Closed-form bounds for a 13-site piece of the square lattice in the Hubbard model

The sites, with one orbital each, lie on a square grid:

 1   2   3   4   5
 6   7   8   9  10
            11  12  13

The 17 nearest-neighbour bonds are 1–2–3–4–5, 6–7–8–9–10, 11–12–13, 1–6, 2–7, 3–8, 4–9, 5–10, 9–11 and 10–12. The Hamiltonian is H = −t Σ hᵢⱼ + U Σ nᵢ↑nᵢ↓, where hᵢⱼ = Σσ (c†ᵢσ cⱼσ + h.c.) hops along a bond. Here t = 1 and U = 2.4, so energies are in units of t.

We bracket E₀, the lowest energy of this finite lattice model with 13 electrons, from the bond graph and its spectrum. Working figures are rounded, while bounds come from interval arithmetic.

Bounds are rounded outwards (lower ones down, upper ones up), and working figures to the nearest. Gaps and percentages come from the printed bounds, and a percentage after “at least” is rounded down.

The graph is bipartite, with the seven sites 2, 4, 6, 8, 10, 11 and 13 on one sublattice and six on the other, so by Lieb's theorem the ground state has spin 1/2. Its adjacency matrix A has one zero eigenvalue, and the others are ±x, where y = x² solves y⁶ − 17y⁵ + 95y⁴ − 209y³ + 184y² − 60y + 5 = 0. So x = 2.8653, 2.2512, 1.4797, 0.9686, 0.6853 and 0.3529. Dropping the repulsion gives E₀ ≥ −2Σx ≥ −17.207.

At half filling the repulsion equals 1.2Σ(nᵢ − 1)². Give each site all of its repulsion and half of each hop. Its d neighbours act as one orbital with hopping √d/2, so that star's lowest energy is 0.6 − √(0.36 + d). With one of degree 1, four of degree 2, seven of degree 3 and one of degree 4, E₀ ≥ −0.5662 − 4×0.9363 − 7×1.2331 − 1.4881 = −14.4312.

Langer and Mattis's bound splits H − 7.8 by spin, into two copies of Tσ + 0.6Σsᵢ(nᵢσ − ½), where Tσ is one spin's hopping and sᵢ = 2nᵢ,−σ − 1 = ±1 is conserved. With s the diagonal matrix of those signs, each is at least −½tr√(A² + 0.36 − 0.6(As + sA)). Changing sign on one sublattice reverses only the last term, so by concavity it can be dropped:
E₀ ≥ 7.8 − tr√(A² + 0.36) ≈ 7.8 − 2(2.9274 + 2.3298 + 1.5967 + 1.1394 + 0.9108 + 0.6961) − 0.6 = −12.0004, and the certified bound is E₀ ≥ −12.001.

Counting closed walks avoids the eigenvalues. From tr A² = 34, Jensen's inequality gives E₀ ≥ 7.8 − 13√(34/13 + 0.36) ≥ −14.625. The graph has 17 bonds, 31 two-bond paths, 56 three-bond paths, 11 three-armed stars, five 4-cycles, 19 tailed 4-cycles and four 6-cycles, so tr A⁴ = 2×17 + 4×31 + 8×5 = 198 and tr A⁶ = 2×17 + 12×31 + 6×56 + 12×11 + 48×5 + 12×19 + 12×4 = 1390. The Gauss rule with these moments of y = x² has nodes at the roots of 709y² − 5669y + 4028, 0.7882 and 7.2075, with weights 9.2998 and 3.7002. It can only overestimate √(y + 0.36), whose fourth derivative is negative, so E₀ ≥ −12.345, which recovers 87% of the 2.624 that Jensen lost.

For upper bounds, let the two spins fill the negative levels of −A with opposite staggered potentials ±Δ. At Δ = 0.7, with ω = √(x² + Δ²), each eigenvalue ±x contributes −x²/ω to the hopping energy and Δ/ω to the total staggered moment.

x | eigenvalues | ω | x²/ω | Δ/ω
2.8653 | 2 | 2.9496 | 2.7834 | 0.2373
2.2512 | 2 | 2.3575 | 2.1497 | 0.2969
1.4797 | 2 | 1.6369 | 1.3376 | 0.4276
0.9686 | 2 | 1.1951 | 0.7850 | 0.5857
0.6853 | 2 | 0.9796 | 0.4794 | 0.7146
0.3529 | 2 | 0.7839 | 0.1589 | 0.8930
0.0000 | 1 | 0.7000 | 0.0000 | 1.0000

The hopping energy is −15.3880, and the moment per site is m = 0.56232. Each site's double occupancy is (1 − mᵢ²)/4, and uneven moments only lower the total, so this spin-density wave's repulsion is at most 7.8(1 − m²) ≈ 5.3336, and E₀ ≤ −10.054. A self-consistent unrestricted determinant reaches −10.094, with |n↑ − n↓| = 0.71 (13), 0.62 (11), 0.59 (1, 6), 0.55 (10), 0.54 (2, 7), 0.53 (5), 0.50 (4), 0.48 (8), 0.47 (3), 0.46 (9) and 0.41 (12) on the sites in brackets.

A product of singlets puts the two-electron ground state on 1–6, 3–4, 5–10, 7–8, 9–11 and 12–13 (1.2 − √5.44 = −1.1324 each), and leaves one electron on site 2. The other 11 bonds average to zero, so E₀ ≤ −6.794.

With the unrestricted determinant, −12.001 ≤ E₀ ≤ −10.094, a gap of 19% of that state's binding energy from separate sites. A matrix-product state of bond dimension 200 reaches −10.946, so at least 44% of that gap is on the upper side. The ground state is also a trial state at any other U′, with energy E₀ + (U′ − 2.4)D, where D = Σ⟨nᵢ↑nᵢ↓⟩. Langer and Mattis's bound is −15.811 at U′ = 0.5 and −8.045 at U′ = 6, so (−8.045 + 10.946)/3.6 ≤ D ≤ (−10.946 + 15.811)/1.9. The mean double occupancy D/13 therefore lies between 0.061 and 0.197.